A particle in a polyomino of 14 squares

· · · A · ·
· · B C · ·
D E F G · ·
· H I J K L
M N · · · ·

A to N are unit squares. Bound the lowest eigenvalue λ of the continuum −∇² in the lettered region, with ψ = 0 on its walls. Where is the coarse lower bound's slack?

Bounds are rounded outwards (lower ones down, upper ones up). Gaps come from the printed bounds.

Enlarging the region lowers λ, so the enclosing 6×5 box gives λ ≥ π²(1/36 + 1/25) ≥ 0.6689. Rounding it into a disc of the same area 14 also lowers it (Faber–Krahn), so λ ≥ 2.4048²π/14 ≥ 1.297. Along a wall-to-wall chord of length ℓ, the kinetic energy is at least π²/ℓ² per unit probability. Summed over the axis-parallel chords through a point, 1/ℓ² is 1/25 + 1/16 = 41/400 in J; 1/16 + 1/16 = 1/8 in G; 1/25 + 1/9 = 34/225 in H and I; 1/16 + 1/9 = 25/144 in E and F; 1/16 + 1/4 = 5/16 in C; 1/9 + 1/4 = 13/36 in B and N; and no less in A, D, K, L and M. So λ ≥ 41π²/400 ≥ 1.011.

The inscribed 2×3 rectangle BCFGIJ gives λ ≤ 13π²/36 ≤ 3.565. A better trial state mixes the normalized ground states of four rectangles, each extended by zero: u₁ on BCFGIJ (2×3, level 3.565), u₂ on EFGHIJ (3×2, level 3.565), u₃ on HIJKL (5×1, level 10.27) and u₄ on DEFG (4×1, level 10.49). Where they overlap, (∫uᵢuⱼ, ∫∇uᵢ·∇uⱼ) is (0.656, 1.44) for u₁u₂; (0.264, 0.394) for u₁u₃; (0.429, 0.737) for u₁u₄; (0.439, 1.26) for u₂u₃; (0.534, 1.65) for u₂u₄. These are rounded to the safe side, and ψ = 10u₁ + 9u₂ + u₃ + u₄ has ∫ψ² ≥ 332.454 and ∫|∇ψ|² ≤ 1000.225, so λ ≤ 3.009.

Hersch's method gives each shared edge its own number p, and adds p∫ψ² over that edge to the energy on one side and −p∫ψ² on the other, which changes nothing in total. Each square then separates into intervals with these Robin coefficients at their ends (∞ at walls), and λ is at least the lowest square's level. The table gives each interval's two coefficients and its ground state, with rounded constants and coordinates measured within the square, and adds up the exact levels, each rounded down.

square | x ends: ground state | y ends: ground state | level ≥
A | (∞, ∞): sin(πx) | (−2.75, ∞): sinh(2.73(1−y)) | 9.869 − 7.435 = 2.434
B | (∞, 0.17): sin(1.67x) | (−1.12, ∞): sinh(0.607(1−y)) | 2.795 − 0.369 = 2.426
C | (−0.17, ∞): sin(1.45(1−x)) | (−0.59, 2.75): sin(0.557(1−y) + 0.20) | 2.115 + 0.309 = 2.424
D | (∞, −2.75): sinh(2.73x) | (∞, ∞): sin(πy) | −7.435 + 9.869 = 2.434
E | (2.75, −1.07): sinh(0.908x + 0.34) | (0.42, ∞): sin(1.80(1−y)) | −0.825 + 3.240 = 2.415
F | (1.07, 0.39): cos(1.11x − 0.77) | (0.33, 1.12): cos(1.09y − 0.29) | 1.225 + 1.191 = 2.416
G | (−0.39, ∞): sin(1.27(1−x)) | (0.28, 0.59): cos(0.890y − 0.30) | 1.622 + 0.792 = 2.414
H | (∞, −0.24): sin(1.40x) | (1.94, −0.42): sin(0.680y + 0.34) | 1.963 + 0.463 = 2.426
I | (0.24, 0.47): cos(0.812x − 0.29) | (∞, −0.33): sin(1.33y) | 0.659 + 1.761 = 2.420
J | (−0.47, 2.73): sin(0.740(1−x) + 0.26) | (∞, −0.28): sin(1.37y) | 0.548 + 1.874 = 2.422
K | (−2.73, 2.75): sinh(2.73(1−x) + 2.8) | (∞, ∞): sin(πy) | −7.453 + 9.869 = 2.416
L | (−2.75, ∞): sinh(2.73(1−x)) | (∞, ∞): sin(πy) | −7.435 + 9.869 = 2.434
M | (∞, −2.75): sinh(2.73x) | (∞, ∞): sin(πy) | −7.435 + 9.869 = 2.434
N | (2.75, ∞): sin(2.42(1−x)) | (∞, −1.94): sinh(1.85y) | 5.856 − 3.407 = 2.449

Hence λ ≥ 2.414, set by G. Subdividing tightens this. Each row below uses the optimal p on its grid for the lower bound, and Rayleigh–Ritz with piecewise biquadratic functions for the upper one. Graded parts grow as 1:3:5:… from both ends.

parts per side | numbers p | functions | lower | upper | gap/upper | time
1 | 16 | 33 | 2.419 | 2.647 | 8.6% | 7 ms
2 equal | 88 | 177 | 2.501 | 2.618 | 4.5% | 20 ms
4 equal | 400 | 801 | 2.553 | 2.608 | 2.1% | 40 ms
8 equal | 1696 | 3393 | 2.579 | 2.604 | 0.96% | 0.1 s
8 graded | 1696 | 3393 | 2.589 | 2.602 | 0.50% | 0.1 s
16 graded | 6976 | 13953 | 2.5975 | 2.6011 | 0.14% | 0.7 s

The certificate's 2.414 closes 86% of the gap between Faber–Krahn's 1.297 and the upper bound 2.6011.

With undivided squares, the best p makes all 14 levels equal, and their Lagrange multipliers act as probabilities. On the best trial state the 14 inequalities have a total slack of 2.6011 − 2.419 ≈ 0.18. The shares, uncertified, are:

square | multiplier | trial probability | slack
F | 34.5% | 34.8% | 41.5%
I | 16.1% | 17.4% | 4.9%
G | 15.1% | 16.7% | 1.5%
J | 6.6% | 7.4% | 10.0%
E | 7.7% | 6.9% | 10.0%
H | 7.2% | 5.8% | 12.4%
B | 6.2% | 5.7% | 7.3%
C | 5.4% | 4.9% | 6.5%
K | 0.2% | 0.1% | 1.3%
N | 0.5% | 0.1% | 2.9%
D | 0.2% | 0.1% | 0.9%
A | 0.2% | 0.1% | 0.7%
the other two together | 0.1% | <0.1% | 0.1%